16 spin-polarized fermions on Haldane's sphere at 2l = 30 with dipolar repulsion

N = 16 spin-polarized fermions share the 31 orbitals of one Landau level on a sphere, a finite shell with l = 15. That is the value 2l = (9/4) N − 6 of Jain's ν = 4/9 state. With n_m the number of pairs of angular momentum 2l − m (m odd), and Haldane's pseudopotentials V_m as coefficients,
H = 2.4006 n₁ + 0.3158 n₃ + 0.1457 n₅ + 0.0907 n₇ + 0.065 n₉ + 0.0506 n₁₁ + 0.0417 n₁₃ + 0.0357 n₁₅ + 0.0315 n₁₇ + 0.0286 n₁₉ + 0.0264 n₂₁ + 0.0249 n₂₃ + 0.0238 n₂₅ + 0.0231 n₂₇ + 0.0227 n₂₉.
These are the rounded values for 10/r³ in the n = 0 Landau level, with r the chord in magnetic lengths ℓ and radius √15. There is no neutralizing background. Bound the ground-state energy E.

Bounds are rounded outwards (lower ones down, upper ones up), and the certificate's constant down. Gaps come from the printed numbers.

The 15 numbers n_m ≥ 0 sum to 120. Spread evenly over the pair states they give 46.69, the mean energy of all 3.0×10⁸ states. The occupations 1000011111110000000111111100001 of the L_z orbitals give E ≤ 35.78. An unrestricted determinant (0.3 s) gives E ≤ 34.23. Gaps to the best upper bound are given as shares of the 12.46 gained below that mean.

Minimizing ⟨H⟩ over mean n_m, under conditions that every state obeys, bounds E from below. The rank-k density multipole has the square G_k = 16 + 2 Σ R_k(m) n_m ≥ 0, where the 6j symbol in R_k(m) = 31(−1)^m{15 15 30−m; 15 15 k} makes it a polynomial in x = (30 − m)(31 − m)/480 − 1: R₁ = x, R₂ = (480 x² + x − 160)/319. The 15 holes form h_m = n_m − (1/31) w_m ≥ 0 pairs in a channel of w_m states, so n₁ ≥ 59/31, n₃ ≥ 55/31, n₅ ≥ 51/31 and so on.
With G₁ alone, the minimum 7.50 has n₉ ≈ 99.51 and n₁₁ = 840/41, where R₁ ≈ −0.038, −0.208 and G₁ = 0. Dually, with rounded multipliers, every V_m ≥ 0.0681 + 0.0843 R₁, and Σ R_k n_m ≥ −8, so E ≥ 120·0.0681 − 8·0.0843 ≥ 7.49.
With G₁ and G₂ alone, the minimum 10.89 has n₅ ≈ 36.31, n₇ ≈ 54.53 and n₂₉ ≈ 29.16, where R₂ ≈ −0.312, −0.467, 0.988 and G₁ = G₂ = 0. Dually, again with rounded multipliers, every V_m ≥ 0.1103 + 0.1906 R₁ + 0.1034 R₂, so E ≥ 120·0.1103 − 8·0.2940 ≥ 10.88.
With G₁, …, G₃ alone, the minimum 14.75 has n₃ ≈ 21.86, n₅ ≈ 41.78, n₁₇ ≈ 52.72 and n₁₉ ≈ 3.63, where R₃ ≈ −0.388, −0.426, 0.337, 0.139 and G₁ = G₂ = G₃ = 0.
With G₁, …, G₄ alone, the minimum 16.24 has n₃ ≈ 36.61, n₅ ≈ 14.38, n₁₃ ≈ 46.96, n₁₅ ≈ 9.77 and n₂₉ ≈ 12.28, where R₄ ≈ −0.403, −0.042, −0.034, −0.286, 0.958 and G₁ = G₂ = G₃ = G₄ = 0.
Each row gives the bound, and the multipole that its minimum violates most, both from unrounded n_m.
conditions | E ≥ | gap | worst multipole | time
G_k, k ≤ 1 | 7.50 | 215% | G₂ = −101 | <1 ms
G_k, k ≤ 2 | 10.89 | 187% | G₃ = −96 | 1 ms
G_k, k ≤ 3 | 14.75 | 156% | G₄ = −53 | 2 ms
G_k, k ≤ 4 | 16.24 | 144% | G₅ = −40 | 2 ms
G_k, k ≤ 5 | 17.93 | 131% | G₁₃ = −22 | 3 ms
G_k, k ≤ 6 | 18.29 | 128% | G₉ = −15 | 3 ms
G_k, k ≤ 8 | 18.29 | 128% | G₉ = −15 | 3 ms
G_k, k ≤ 10 | 18.33 | 128% | G₁₃ = −21 | 5 ms
G_k, k ≤ 12 | 18.54 | 126% | G₁₃ = −25 | 6 ms
G_k, k ≤ 16 | 21.13 | 105% | G₂₂ = −0.46 | 9 ms
G_k, k ≤ 20 | 21.13 | 105% | G₂₂ = −0.46 | 20 ms
G_k, k ≤ 28 | 21.14 | 105% | all ≥ 0 | 20 ms
all G_k, holes | 21.15 | 105% | all ≥ 0 | 30 ms

A rounded certificate for the full linear program subtracts
0.691 G₁ + 0.747 G₂ + 0.554 G₃ + 0.28 G₄ + 0.077 G₅ + 0.009 G₁₀ + 0.081 G₁₁ + 0.176 G₁₂ + 0.229 G₁₃ + 0.199 G₁₄ + 0.112 G₁₅ + 0.023 G₁₆ + 0.016 h₁₉ + 0.031 h₂₉
from H, leaving the constant −50.83313 and pair energies ≥ 0.59913. So E ≥ 120·0.59913 − 50.83313 ≥ 21.06. The best trial state's excess of 13.17 over that sits, by unrounded values, in G₃ (20%), G₂ (15%), G₄ (14%), G₁₃ (10%), G₁₂ (9%) and G₁₄ (9%), with the other 23% in smaller terms. The unrounded certificate, which isn't printed, proves the stronger 21.15.

For cubic O, O†O + OO† has no three-body part, so it constrains the n_m too. Its positivity for O = a†a†a† (T1: 41 blocks up to 5×5, 50 ms) gives 25.18 (gap 73%). Adding O = a†a†a (T2: 45 blocks up to 15×15, 0.2 s) gives 27.98 (gap 50%). In all, 27.98 ≤ E ≤ 34.23, with the lower bound from the run with T2, whose own certificate isn't printed.

The mean n_m for m ≤ 19 at each optimum, and the structure factor from all the unrounded n_m (uncertified):
m | x | spread evenly | linear program | + T1, T2 | best trial
1 | 0.81 | 15.23 | 2.62 | 6.35 | 9.48
3 | 0.58 | 14.19 | 32.61 | 22.98 | 18.29
5 | 0.35 | 13.16 | 7.84 | 13.30 | 13.97
7 | 0.15 | 12.13 | 2.54 | 8.46 | 9.85
9 | −0.04 | 11.10 | 18.24 | 10.33 | 10.83
11 | −0.21 | 10.06 | 9.47 | 12.62 | 11.95
13 | −0.36 | 9.03 | 14.71 | 10.77 | 10.57
15 | −0.50 | 8.00 | 1.48 | 8.51 | 8.01
17 | −0.62 | 6.97 | 13.35 | 6.27 | 6.16
19 | −0.73 | 5.94 | 0.74 | 5.35 | 5.52
G_k/16 for k = 1, …, 12, linear program: 0, 0, 0, 0, 0, 1.50, 2.44, 2.07, 0.76, 0, 0, 0.
+ T1, T2: 0.00, 0.05, 0.12, 0.24, 0.42, 1.36, 1.66, 1.01, 0.71, 0.51, 0.37, 0.25.
Best trial: 0.06, 0.16, 0.29, 0.42, 0.53, 0.96, 1.28, 0.69, 0.63, 0.56, 0.49, 0.42.

Adding ⟨H⟩ ≤ 34.23 and extremizing each quantity proves that every ground state has 6.33 ≤ ⟨n₁⟩ ≤ 9.89, 12.62 ≤ ⟨n₃⟩ ≤ 23.88, 2.47 ≤ ⟨G₇⟩ ≤ 37.63 and G₁ ≤ 9.89. As L(L + 1) = 240 G₁, its angular momentum is L ≤ 48, out of a possible 120.